How strongly can an electron–hole liquid bind?

Electrons of charge −1 and principal masses 1, 1 and 2 neutralize holes of charge 1 and principal masses 50, 50 and 150, in three dimensions, with Coulomb forces, in Hartree units. Both are fermions, whose numbers of flavours (spins and valleys, electrons first) are (1, 1), (4, 4), (6, 1), (6, 2) or (6, 8). We bound e, the least energy per hole over all numbers of particles.

The ratios of lower to upper bounds come from the printed numbers, and are rounded up.

Freeze one species, and let the other, with ν flavours and density ρ, move among them. By the Lieb–Thirring inequality its kinetic energy is at least K∫ρ^(5/3), with K = 0.3(6π²/(1.456ν))^(2/3)/m, where the geometric mean mass m is 1.26 for electrons and 72.12 for holes. Each step is rounded to the safe side.

Baxter's inequality bounds the whole Coulomb energy by −pΣ1/Dᵢ, Dᵢ being a moving particle's distance to the nearest frozen one, and p = 3. Add and subtract μ for each moving particle. Minimizing over ρ, the well (p/r − μ)₊ around each frozen particle costs at most w/√μ, with w = (π²/2)(0.6/K)^(3/2)p³. So e ≥ −μ − w/√μ.

Flavours | (1, 1) | (4, 4) | (6, 1) | (6, 2) | (6, 8)
electrons move: K | 2.815 | 1.117 | 0.8527 | 0.8527 | 0.8527
w | 13.12 | 52.46 | 78.65 | 78.65 | 78.65
best μ | 3.50 | 8.83 | 11.6 | 11.6 | 11.6
e ≥ | −10.6 | −26.5 | −34.7 | −34.7 | −34.7
holes move: K | 0.04919 | 0.01952 | 0.04919 | 0.03099 | 0.01229
w | 5677 | 22707 | 5677 | 11351 | 45450
best μ | 200 | 505 | 200 | 318 | 802
e ≥ | −602 | −1516 | −602 | −955 | −2407

Thomas–Fermi theory keeps the screening. By Teller's theorem its molecules lie above their separate atoms. For an atom of charge z, any screened potential zχ(br)/r with χ(0) = 1 gives E ≥ −1.6π(0.6/K)^(3/2)z^(5/2)I/√b − z²bJ/2, with I = ∫χ^(5/2)dy/√y and J = ∫χ′²dy. The best b turns that into −cz^(7/3)/K.

χ(y) | I, a Beta function | J | c ≤
(1 − y)², cut at 1 | B(1/2, 6) = 0.7388 | 4/3 | 2.376
(1 − y)⁸, cut at 1 | B(1/2, 21) = 0.3891 | 64/15 | 2.283
(1 + y)^(−5) | B(1/2, 12) = 0.5170 | 25/11 | 2.237
(1 + y)^(−11/2) | B(1/2, 53/4) = 0.4915 | 121/48 | 2.239

By the Lieb–Oxford inequality, exchange and correlation gain at most 1.64∫ρ^(4/3). A share x of the kinetic energy caps that at 1.64²/(4xK) for each moving particle. So e ≥ −a/(1 − x) − s/x, which at best is −(√a + √s)², with the atoms' a = 2.237/K and s = 0.6724/K. Finally, split H = (T₁ + θV) + (T₂ + (1 − θ)V) to use both kinetic energies. Bounds −A and −B go with the coupling's square, so e ≥ −θ²A − (1 − θ)²B, or −AB/(A + B) at best.

Flavours | (1, 1) | (4, 4) | (6, 1) | (6, 2) | (6, 8)
electrons move: a | 0.7947 | 2.003 | 2.624 | 2.624 | 2.624
s | 0.2389 | 0.6020 | 0.7886 | 0.7886 | 0.7886
e ≥ | −1.91 | −4.81 | −6.29 | −6.29 | −6.29
holes move: a | 45.48 | 114.7 | 45.48 | 72.19 | 182.1
s | 13.67 | 34.45 | 13.67 | 21.70 | 54.72
e ≥ | −110 | −275 | −110 | −174 | −437
electrons' θ, by Teller | 0.98 | 0.98 | 0.95 | 0.97 | 0.99
e ≥, both, by Baxter | −10.5 | −26.1 | −32.9 | −33.5 | −34.3
e ≥, both, by Teller | −1.88 | −4.73 | −5.95 | −6.08 | −6.21

From above, distant excitons with a spherical 1s orbital and the direction-averaged reduced mass 225/191 give e ≤ −0.5890. Fermi seas at hole density n give tn^(2/3) − un^(1/3), or −u²/(4t) at best.

Flavours | (1, 1) | (4, 4) | (6, 1) | (6, 2) | (6, 8)
t, kinetic | 3.681 | 1.461 | 1.159 | 1.136 | 1.112
u, exchange | 1.827 | 1.151 | 1.413 | 1.226 | 0.9600
e ≤, seas | −0.226 | −0.226 | −0.430 | −0.330 | −0.207
best lower/best upper | 3.20 | 8.04 | 10.2 | 10.4 | 10.6

So the matter is stable, and its binding is known to within a factor that runs from 3.20 to 10.6.